Lower bounds from smaller clusters, for charges (+3, −2, −2, −2, +3) of masses (3, 3, 3, 3, 1) in a plane

Five point charges move in a continuous plane, with H = Σ pᵢ²/2mᵢ + Σᵢ<ⱼ qᵢqⱼ/rᵢⱼ and ħ = 1. Particles 1 to 5 have charges +3, −2, −2, −2, +3 and masses 3, 3, 3, 3, 1. E is the bottom of the spectrum, at zero total momentum. No exclusion principle is imposed, as if identical particles were bosons or all had different internal states. Labels such as 12 name groups of particles. Bound E by splitting H.

Bounds are rounded outwards (lower ones down, upper ones up), with each ν in the sums over pairs rounded down. Gaps, and percentages of them, come from the printed numbers.

If H is split into pieces, E is at least the sum of their ground energies. An attraction −g/r with kinetic energy νk²/2, where the momentum k is conjugate to the separation, has the ground energy −2g²/ν. An isolated pair has ν = 1/mᵢ + 1/mⱼ:
attracting pairs | g | ν | energy alone
12, 13, 14 | 6 | 2/3 | −108
25, 35, 45 | 6 | 4/3 | −54

Drop the repulsions (15, 23, 24, 34) and divide each particle's kinetic energy equally among its attractions. Rounded down, the pairs get ν₁₂ = ν₁₃ = ν₁₄ = 5/18; ν₂₅ = ν₃₅ = ν₄₅ = 0.5, so E ≥ −2[3 × 36/(5/18) + 3 × 36/0.5] = −1209.60. Better, particle 1 gives 1/3 to 12, 1/3 to 13 and 1/3 to 14; 2 gives 0.83 to 12 and 0.17 to 25; 3 gives 0.83 to 13 and 0.17 to 35; 4 gives 0.83 to 14 and 0.17 to 45; 5 gives 1/3 to 25, 1/3 to 35 and 1/3 to 45. Then ν₁₂ = ν₁₃ = ν₁₄ = 0.3877; ν₂₅ = ν₃₅ = ν₄₅ = 0.39, and E ≥ −2[3 × 36/0.3877 + 3 × 36/0.39] ≥ −1110.98.

At zero total momentum p₁ can be eliminated, and any combination Σcₙpₙ with cⱼ − cᵢ = 1 (and c₁ = 0) is conjugate to the separation of i and j. A semidefinite program picks
k₁₂ = p₂ + 0.314p₃ + 0.314p₄ + 0.476p₅, ν₁₂ = 0.498
k₁₃ = 0.314p₂ + p₃ + 0.314p₄ + 0.476p₅, ν₁₃ = 0.498
k₁₄ = 0.314p₂ + 0.314p₃ + p₄ + 0.476p₅, ν₁₄ = 0.498
k₂₅ = −0.295p₂ + 0.09p₃ + 0.09p₄ + 0.705p₅, ν₂₅ = 0.665
k₃₅ = 0.09p₂ − 0.295p₃ + 0.09p₄ + 0.705p₅, ν₃₅ = 0.665
k₄₅ = 0.09p₂ + 0.09p₃ − 0.295p₄ + 0.705p₅, ν₄₅ = 0.665
To three decimals, Σνk² is 0.665p₂² + 0.665p₃² + 0.665p₄² + 1.33p₅² + 0.664p₂·p₃ + 0.664p₂·p₄ + 0.664p₂·p₅ + 0.664p₃·p₄ + 0.664p₃·p₅ + 0.664p₄·p₅, and twice the kinetic energy is 0.667p₂² + 0.667p₃² + 0.667p₄² + 1.333p₅² + 0.667p₂·p₃ + 0.667p₂·p₄ + 0.667p₂·p₅ + 0.667p₃·p₄ + 0.667p₃·p₅ + 0.667p₄·p₅. Unrounded, the latter minus the former is positive semidefinite. So E ≥ −2[3 × 36/0.498 + 3 × 36/0.665] ≥ −758.55.

A triple can also keep part of a repulsion. Each takes a positive part of the kinetic form, which fixes its three ν (rounded here, with their shares of the isolated values; the rest of each is spent in triples that lack that pair). Its energy is at least inf (hφ)/φ for its Hamiltonian h and any φ > 0 (Barta). Here log φ is a polynomial of 255 terms in compactified distances, and Bernstein expansions verify the infimum. With optimized shares:
123 (and likewise 124, 134): potential −2.01/r₁₂ − 2.01/r₁₃ + 2.72/r₂₃, with ν₁₂ = 0.1981 (30%), ν₁₃ = 0.1981 (30%), ν₂₃ = 0.0411 (6.2%). Its pair 12 alone would have −40.79, and the triple is above −41.267.
125 (and likewise 135, 145): potential −1.98/r₁₂ − 3.3/r₂₅ + 3/r₁₅, with ν₁₂ = 0.2168 (33%), ν₂₅ = 0.4865 (36%), ν₁₅ = 0.1047 (7.9%). Its pair 25 alone would have −44.77, and the triple is above −45.463.
235 (and likewise 245, 345): potential −1.35/r₂₅ − 1.35/r₃₅ + 1.28/r₂₃, with ν₂₅ = 0.2407 (18%), ν₃₅ = 0.2407 (18%), ν₂₃ = 0.0153 (2.3%). Its pair 25 alone would have −15.14, and the triple is above −20.064.
So E ≥ −3 × 41.267 − 3 × 45.463 − 3 × 20.064 ≥ −320.39.

From above, 300 correlated Gaussians give E ≤ −233.07, in ball arithmetic. Relative to that energy:
pieces | E ≥ | gap | seconds
pairs, equal shares | −1209.60 | 419% | –
pairs, tuned shares | −1110.98 | 377% | –
pairs, mixed momenta | −758.55 | 225% | 0.04
triples | −320.39 | 37% | 160
Thus −320.39 ≤ E ≤ −233.07, from the row for triples. Triples close 83% of the gap that pairs leave.

The rest is uncertified. The triples' own trial energies add up to −316.53, so up to about 4.4% of their gap comes from bounding them, and the rest from the splitting. With the repulsions dropped, the best triples would give about −728. In the Gaussian state the repulsion is 103 (15) and 157 (23, 24, 34), or 49% of the pairs' gap of 525.48. Each triple's mean in that state exceeds its bound. The last column is the loss, relative to |E|, of the best splitting without that triple and its copies.
triple | mean | excess, over all copies | loss without it
123 (×3) | −31.506 | 29.283 | 44%
125 (×3) | −34.747 | 32.148 | 49%
235 (×3) | −11.439 | 25.875 | 19%

The relaxations' optimal ⟨1/r⟩, beside the Gaussian state's:
pairs | coupling | pairs' optimum | triples' optimum | Gaussians
12, 13, 14 | −6 | 48.2 | 27 | 24.9
15 | +9 | dropped | 8.8 | 11.4
23, 24, 34 | +4 | dropped | 9.3 | 13.1
25, 35, 45 | −6 | 36.1 | 19 | 15.5